A parabolic quantum dot with Dresselhaus coupling in a magnetic field

An electron in the continuum plane has H = ½π² + 1.125r² + (1/3)(σ_xπ_x − σ_yπ_y), with π = p + 2(−y, x) for a field B = 4, Pauli matrices σ and ħ = m = e = 1. Enclose E, the second level with J = L_z − σ_z/2 = −3/2.

Bounds, including intermediate ones, are rounded outwards (lower ones down, upper ones up). Relative gaps and percentages come from the printed numbers.

The Fock–Darwin frequencies are Ω = √(2.25 + 4) = 2.5 and Ω ± B/2 = 4.5 and 0.5. With n₊ and n₋ circular quanta, L_z = n₊ − n₋ and the energy is 2.5 + 4.5n₊ + ½n₋. The coupling raises n₊ while turning ↓ to ↑, with the squared element (1/3·4.5)²(n₊ + 1)/2.5 = 0.9(n₊ + 1), and raises n₋ while turning ↑ to ↓, with (1/90)(n₋ + 1). The sector is a chain with energies aᵢ and bonds bᵢ from i to i + 1:
i | n₊, n₋, spin | aᵢ | bᵢ²
0 | 0, 1, ↑ | 3 | 1/45
1 | 0, 2, ↓ | 3.5 | 0.9
2 | 1, 2, ↑ | 8 | 1/30
3 | 1, 3, ↓ | 8.5 | 1.8
4 | 2, 3, ↑ | 13 | 2/45
5 | 2, 4, ↓ | 13.5 | 2.7
6 | 3, 4, ↑ | 18 | 1/18

Cutting the chain gives upper bounds. For lower bounds, Cauchy–Schwarz trades each bond b of the tail for shifts −w and −b²/w of its two sites. If the tail then stays above ε, there are at most as many levels below ε as negative pivots dᵢ = aᵢ − ε − bᵢ²/dᵢ₊₁.

Keep 3 sites, with w alternating between 0.0068 and 0.19 from b₂ on. Site 3 becomes 8.5 − 0.19 − (1/30)/0.0068 ≥ 3.40803, and site 4 becomes 13 − 0.0068 − 1.8/0.19 ≥ 3.51951. Every two sites these rise by 3.4 and 0.26. At ε = 3.36617:
  d₂ = 4.63383 − 0.0068 ≈ 4.62703
  d₁ = 0.13383 − 0.9/4.62703 ≈ −0.0606792
  d₀ = −0.36617 + (1/45)/0.0606792 ≈ 0.000055
With one negative pivot, E ≥ 3.36617. The plain cut at ε = 3.36642 has
  d₂ = 4.63358
  d₁ = 0.13358 − 0.9/4.63358 ≈ −0.0606543
  d₀ = −0.36642 + (1/45)/0.0606543 ≈ −0.000045
With two negative pivots, E ≤ 3.36642.

Keep 5 sites, with w alternating between 0.0045 and 0.19 from b₄ on. Site 5 becomes 13.5 − 0.19 − (2/45)/0.0045 ≥ 3.4334567901, and site 6 becomes 18 − 0.0045 − 2.7/0.19 ≥ 3.7849736842. Every two sites these rise by 2.5 and 0.26. At ε = 3.3661796384:
  d₄ = 9.6338203616 − 0.0045 ≈ 9.6293204
  d₃ = 5.1338203616 − 1.8/9.6293204 ≈ 4.94689128
  d₂ = 4.6338203616 − (1/30)/4.94689128 ≈ 4.62708212309
  d₁ = 0.1338203616 − 0.9/4.62708212309 ≈ −0.060686668113
  d₀ = −0.3661796384 + (1/45)/0.060686668113 ≈ 0.00000000061
With one negative pivot, E ≥ 3.3661796384. The plain cut at ε = 3.3661796427 has
  d₄ = 9.6338203573
  d₃ = 5.1338203573 − 1.8/9.63382036 ≈ 4.946978592
  d₂ = 4.6338203573 − (1/30)/4.946978592 ≈ 4.62708223772
  d₁ = 0.1338203573 − 0.9/4.62708223772 ≈ −0.060686667594
  d₀ = −0.3661796427 + (1/45)/0.060686667594 ≈ −0.00000000056
With two negative pivots, E ≤ 3.3661796427.

In exact arithmetic, with gaps relative to the oscillator energy 2.5:
sites | first w | lower | upper | relative gap | seconds
2 | 0.2 | 3.36 | 3.55 | 0.076 | 0.04
3 | 0.0068 | 3.36617 | 3.36642 | 1.0e-4 | 0.04
4 | 0.19 | 3.3661794 | 3.3661882 | 3.5e-6 | 0.04
5 | 0.0045 | 3.3661796384 | 3.3661796427 | 1.7e-9 | 0.04

The eigenstate's weights on sites 0 to 4 are about 0.1372, 0.8279, 0.0348, 4.7e-5 and 9.2e-7 (uncertified). They give ⟨σ_z⟩ ≈ −0.656. Second-order perturbation theory from site 1 gives 3.5 + (1/45)/0.5 − 0.9/4.5 ≈ 3.3444, which is below the best lower bound by 0.87% of 2.5.

The lowest level at six values of J:
J | without the coupling | lower | upper
3/2 | 7 | 6.63020 | 6.63021
1/2 | 2.5 | 2.30808 | 2.30809
−1/2 | 2.5 | 2.46847 | 2.46848
−3/2 | 3 | 2.94156 | 2.94157
−5/2 | 3.5 | 3.41768 | 3.41769
−7/2 | 4 | 3.89599 | 3.89600
Of these, J = 1/2 is the lowest. Any other J has n₊ ≥ 2 or n₋ ≥ 4, so its quanta carry at least 2. Completing squares with a share 0.3 of that energy absorbs the coupling, and leaves at least 2.5 + 0.7·2 + min(−0.2/0.3, −(1/45)/0.3) ≥ 3.233, so J = 1/2 is the ground state.